Weighted Anderson clusters for a spin-½ Heisenberg strip with five sites and two triangles per cell

Each cell n ∈ ℤ has spins aₙ, bₙ, cₙ, dₙ and fₙ of length ½ (ħ = 1), and

H = Σₙ [aₙ·bₙ + bₙ·cₙ + aₙ·cₙ + aₙ·dₙ + cₙ·dₙ + bₙ·fₙ + fₙ·bₙ₊₁].

Bound the ground-state energy per cell, e, by sharing each coupling among its copies in a finite cluster, equally and then optimally.

Gaps come from the printed, rounded bounds.

If the translates of K add up to H, then e is at least K's lowest level. All bounds are verified and rounded outwards. On the consecutive sites f₁, a₂, b₂, c₂, d₂, f₂ (written f₁…f₂), equal shares give

K = a₂·b₂ + b₂·c₂ + a₂·c₂ + a₂·d₂ + c₂·d₂ + b₂·f₂ + f₁·b₂.

The sectors of K begin at −1.75 for total spin 0 (5 multiplets), −2.180 for 1 (9), −0.868 for 2 (5) and 1.75 for 3 (1). The lowest is a root of 64λ³ + 80λ² − 132λ − 5. So e ≥ −2.180.

On a₁…f₂, equal shares give

K = (1/2) (a₁·b₁ + a₂·b₂ + b₁·c₁ + b₂·c₂ + a₁·c₁ + a₂·c₂ + a₁·d₁ + a₂·d₂ + c₁·d₁ + c₂·d₂ + b₁·f₁ + b₂·f₂) + f₁·b₂.

The lowest sectors of K begin at −2.099 for total spin 0 (42 multiplets), −2.2605 for 1 (90), −1.713 for 2 (75) and −1.007 for 3 (35). So e ≥ −2.261.

The lowest multiplet has ⟨a₁·b₁⟩ = −0.46 and ⟨a₂·b₂⟩ = −0.27; ⟨b₁·c₁⟩ = −0.46 and ⟨b₂·c₂⟩ = −0.27; ⟨a₁·d₁⟩ = −0.498 and ⟨a₂·d₂⟩ = −0.491; ⟨c₁·d₁⟩ = −0.498 and ⟨c₂·d₂⟩ = −0.491; ⟨b₁·f₁⟩ = −0.22 and ⟨b₂·f₂⟩ = −0.29. To first order, moving part of a positive coupling to a copy with a higher mean raises the level, though the joint optimum need not follow this for every copy. Optimizing and rounding gives

K = 0.05 a₁·b₁ + 0.95 a₂·b₂ + 0.05 b₁·c₁ + 0.95 b₂·c₂ − 0.1 a₁·c₁ + 1.1 a₂·c₂ + 0.05 a₁·d₁ + 0.95 a₂·d₂ + 0.05 c₁·d₁ + 0.95 c₂·d₂ + 0.1 b₁·f₁ + 0.9 b₂·f₂ + f₁·b₂.

The lowest sectors of K begin at −2.145 for total spin 0, −2.178 for 1, −2.113 for 2 and −1.988 for 3. So e ≥ −2.178.

Matrix-product states of bond dimension χ give e ≤ −1.917 (χ = 2), −2.135 (χ = 4) and −2.141 (χ = 8 to 48). For 13 of the 33 clusters tried, picked by their results, the table has the lower bound with equal shares, that level's total spin, and the bound with optimized shares. A gap is the distance to −2.141 as a fraction of |e| ≈ 2.141.

cluster | spins | states | equal shares | total spin | gap | optimized | gap | time
f₁…f₂ | 6 | 64 | −2.180 | 1 | 1.8% | −2.180 | 1.8% | 0.02 s
d₁…f₂ | 7 | 128 | −2.180 | degenerate | 1.8% | −2.180 | 1.8% | 0.01 s
a₁…c₂ | 8 | 256 | −2.646 | 0 | 24% | −2.351 | 9.8% | 0.04 s
b₁…d₂ | 8 | 256 | −2.551 | 0 | 19% | −2.493 | 16% | 0.05 s
c₁…f₂ | 8 | 256 | −2.440 | 1 | 14% | −2.180 | 1.8% | 0.03 s
d₁…a₃ | 8 | 256 | −2.180 | degenerate | 1.8% | −2.180 | 1.8% | 0.01 s
f₁…b₃ | 8 | 256 | −2.333 | 1 | 9.0% | −2.180 | 1.8% | 0.04 s
f₁…c₃ | 9 | 512 | −2.427 | ½ | 13% | −2.180 | 1.8% | 0.08 s
a₁…f₂ | 10 | 1024 | −2.261 | 1 | 5.6% | −2.178 | 1.7% | 0.1 s
f₁…f₃ | 11 | 2048 | −2.162 | 3/2 | 0.98% | −2.158 | 0.79% | 0.2 s
d₁…f₃ | 12 | 4096 | −2.162 | degenerate | 0.98% | −2.158 | 0.79% | 0.2 s
f₁…b₄ | 13 | 8192 | −2.257 | 3/2 | 5.4% | −2.158 | 0.79% | 1 s
f₁…c₄ | 14 | 16384 | −2.333 | 1 | 9.0% | −2.158 | 0.79% | 6 s

So −2.158 ≤ e ≤ −2.141. The lower bound comes from the row f₁…c₄, whose shares are listed below. The cluster b₁…d₂, which cuts a₁·b₁, a₁·c₁, a₁·d₁, f₀·b₁ on the left and b₂·f₂ on the right, leaves an optimized gap of 0.352, which is 9.0 times the 0.039 of d₁…a₃, which cuts a₁·d₁, c₁·d₁, b₁·f₁ on the left and a₃·b₃, a₃·c₃, a₃·d₃, f₂·b₃ on the right.

On f₁…c₄, the rounded shares below, listed from left to right, prove e ≥ −2.158. At the optimum, some state of the lowest level gives all copies of a term one mean. The means are uncertified.

term | copies' means at equal shares | new shares | common mean at the optimum | trial state
aₙ·bₙ | −0.31, −0.39, 0.00 | 0.49, 0.5, 0.01 | −0.365 | −0.374
bₙ·cₙ | −0.31, −0.39, 0.00 | 0.49, 0.5, 0.01 | −0.365 | −0.374
aₙ·cₙ | 0.25, 0.25, −0.75 | 0.7, 0.74, −0.44 | 0.250 | 0.250
aₙ·dₙ | −0.49, −0.50 | 0.49, 0.51 | −0.492 | −0.493
cₙ·dₙ | −0.49, −0.50 | 0.49, 0.51 | −0.492 | −0.493
bₙ·fₙ | −0.44, −0.32 | 0.55, 0.45 | −0.349 | −0.329
fₙ·bₙ₊₁ | −0.34, −0.25, −0.63 | 0.42, 0.56, 0.02 | −0.344 | −0.329

Periodic rings have the uncertified energies per cell −2.1596 for 2 cells (below [−2.158, −2.141]) and −2.1439 for 3 (inside).